Local-energy lower bounds in the M = 0⁻ sector of charges −1, −1, +2 with masses 2, 1, 2 in a plane

Particles 1, 2 and 3 have charges −1, −1, +2 and masses 2, 1, 2, and move in a continuous plane, with 1/r potentials. With ħ = 1,
H = p₁²/4 + p₂²/2 + p₃²/4 − 2/r₁ − 2/r₂ + 1/r₁₂,
where r₁ and r₂ are measured from particle 3 and p₃ = −p₁ − p₂.
The M = 0⁻ sector has angular momentum 0 and odd parity under reflection. It has no s orbitals, so its continuum starts at E∞ = −8/9, the 2p energy of the pair (1, 3), whose reduced mass is 1. Bound the bottom E₁ of its spectrum from below without knowing any higher level, with gaps relative to the binding energy B = E∞ − E₁.

Bounds and the final range are rounded outwards (lower ends down, upper ends up). Gaps come from the printed numbers.

Barta's inequality. Every function of the sector is A times a function of r₁, r₂, r₁₂, with A = x₁y₂ − y₁x₂. Take φ = N exp(−S) with N = A, which needn't be normalizable. Writing ψ = φf gives ⟨H⟩ = ∫ |φ|² Σᵢ|∇ᵢf|²/(2mᵢ) + ⟨Hφ/φ⟩, so E₁ is at least the infimum of the local energy Hφ/φ = V + Σᵢ(ΔᵢS − |∇ᵢS|² + 2∇ᵢS·∇ᵢN/N)/(2mᵢ), as the kinetic energy annihilates N. The poles of the potential V cancel if S's slope in each distance is exactly that pair's reduced mass times its attraction, divided by ½ (in a plane) plus the order of N's zero where that pair meets, here 1 × 2/1.5, (2/3) × 2/1.5 and −(2/3) × 1/1.5. That gives S₀ = (4/3)r₁ + (8/9)r₂ − (4/9)r₁₂ and, with θᵢ the angle at particle i,
Hφ/φ = −44/27 + (8/27) cos θ₁ + (32/81) cos θ₂ − (16/27) cos θ₃.
This is least on a straight line, since a stationary triangle would need all three cosines' coefficients to share a strict sign. With particle 1, 2 or 3 in the middle it is −172/81, −188/81 or −28/81, so E₁ ≥ −188/81. Dropping the repulsion and p₃² gives −8/3, which is worse. From above, 140 Hylleraas terms give E₁ ≤ −1.09648, which sets the scale B ≈ 0.2076.

Cubic corrections. Take S = S₀ + P/(ℓ² + r₁² + r₂²) with ℓ = 3, where the cubic P leaves those slopes unchanged wherever two particles meet. Hφ/φ is concave in P, so the best P solves a convex problem. Its terms were dropped one at a time, always the one least missed on a sample of triangles. The table admits them in the reverse order, and gives the best bound so far:
term added | E₁ ≥ | gap/B
r₁₂² | −188/81 | 5.9
r₁(r₂² − r₁₂²) | −2.13 | 5.0
r₂³ | −1.849 | 3.6
r₁³ | −1.669 | 2.8
r₂(r₁² − r₁₂²) | −1.601 | 2.4
r₁₂³ | −1.586 | 2.4
[r₁r₂(r₁ + r₂ − r₁₂) + r₁₂(r₁² + r₂²)/2] | −1.404 | 1.5
r₂² | −1.383 | 1.4
r₁² | −1.348 | 1.2
r₁₂(r₁² − r₂²) | −1.345 | 1.2
With all the terms, ℓ = 1 gives −1.434, ℓ = 7 gives −1.444 and ℓ = 20 gives −1.871.

Certificates. Clearing denominators turns Hφ/φ − E into a polynomial of degree 11, and its Bernstein coefficients are checked to be nonnegative on boxes of size and shape that cover all triangles, however large. With P's coefficients rounded, which can cost a little,
P = 1.2r₁₂² − 0.21r₂³ − 0.32r₁(r₂² − r₁₂²) proves E₁ ≥ −1.87;
P = 1.4r₁₂² − 0.24r₁³ − 0.27r₂³ − 0.13r₁(r₂² − r₁₂²) − 0.14r₂(r₁² − r₁₂²) proves E₁ ≥ −1.618;
P = 1.02r₁² + 0.697r₂² + 1.24r₁₂² − 0.755r₁³ − 0.599r₂³ − 0.319r₁₂³ − 0.464r₁(r₂² − r₁₂²) − 0.505r₂(r₁² − r₁₂²) + 0.536[r₁r₂(r₁ + r₂ − r₁₂) + r₁₂(r₁² + r₂²)/2] proves E₁ ≥ −1.349. On a few triangles, the local energy of S₀ compares as follows with that for the last P, whose three parts use the unrounded slopes:
r₁, r₂, r₁₂ | Hφ/φ for S₀ | S's three slopes | V | terms linear in S | quadratic term | Hφ/φ
1, 2, 3 | −0.35 | 1.37, 0.726, 0.123 | −2.667 | 2.752 | −1.026 | −0.941
1, 5, 4 | −2.12 | 1.34, 0.227, 0.207 | −2.15 | 2.19 | −1.03 | −0.99
1, 5, 6 | −0.35 | 1.41, 0.273, 0.144 | −2.23 | 2.23 | −1.01 | −1.01
2, 1, 1 | −2.32 | 1.04, 0.877, −0.112 | −2.00 | 2.49 | −1.63 | −1.14
2, 3, 4 | −0.93 | 1.15, 0.489, 0.211 | −1.42 | 1.07 | −0.98 | −1.33
2, 10, 10 | −1.27 | 1.38, 0.183, 0.138 | −1.100 | 1.076 | −1.034 | −1.058
3, 4, 5 | −1.14 | 1.00, 0.412, 0.228 | −0.97 | 0.62 | −0.81 | −1.16
5, 2, 4 | −1.86 | 0.538, 0.890, 0.178 | −1.1500 | 1.2151 | −0.9136 | −0.8485

What holds the cubic bound down at ℓ = 3. The dual optimum (uncertified) is a distribution over the triangles where Hφ/φ is least. Each row merges nearby triangles and shows the heaviest:
weight | r₁, r₂, r₁₂
59% | 1.77, 2.42, 3.30
13% | infinitely large, as 1.00 : 1.00 : ≈ 0 (flat)
12% | 1.04, 1.04, ≈ 0 (flat)
10% | 0.13, 2.06, 1.93 (flat)
3% | infinitely large, as 1.00 : ≈ 0 : 1.00 (flat)
3% | 1.92, ≈ 0, 1.92 (flat)
< 1% | all others

Higher degrees. Take S = S₀ + P/(ℓ² + r₁² + r₂²)ⁿ, with P of degree 2n + 1 and ℓ from a coarse scan:
n | coefficients | ℓ | E₁ ≥ | gap/B | seconds
1 | 10 | 3 | −1.345 | 1.2 | 1
2 | 40 | 3 | −1.1264 | 0.14 | 7
3 | 98 | 2 | −1.10075 | 0.021 | 50
So −1.10075 ≤ E₁ ≤ −1.09648. The binding energy lies between 0.20759 and 0.21187.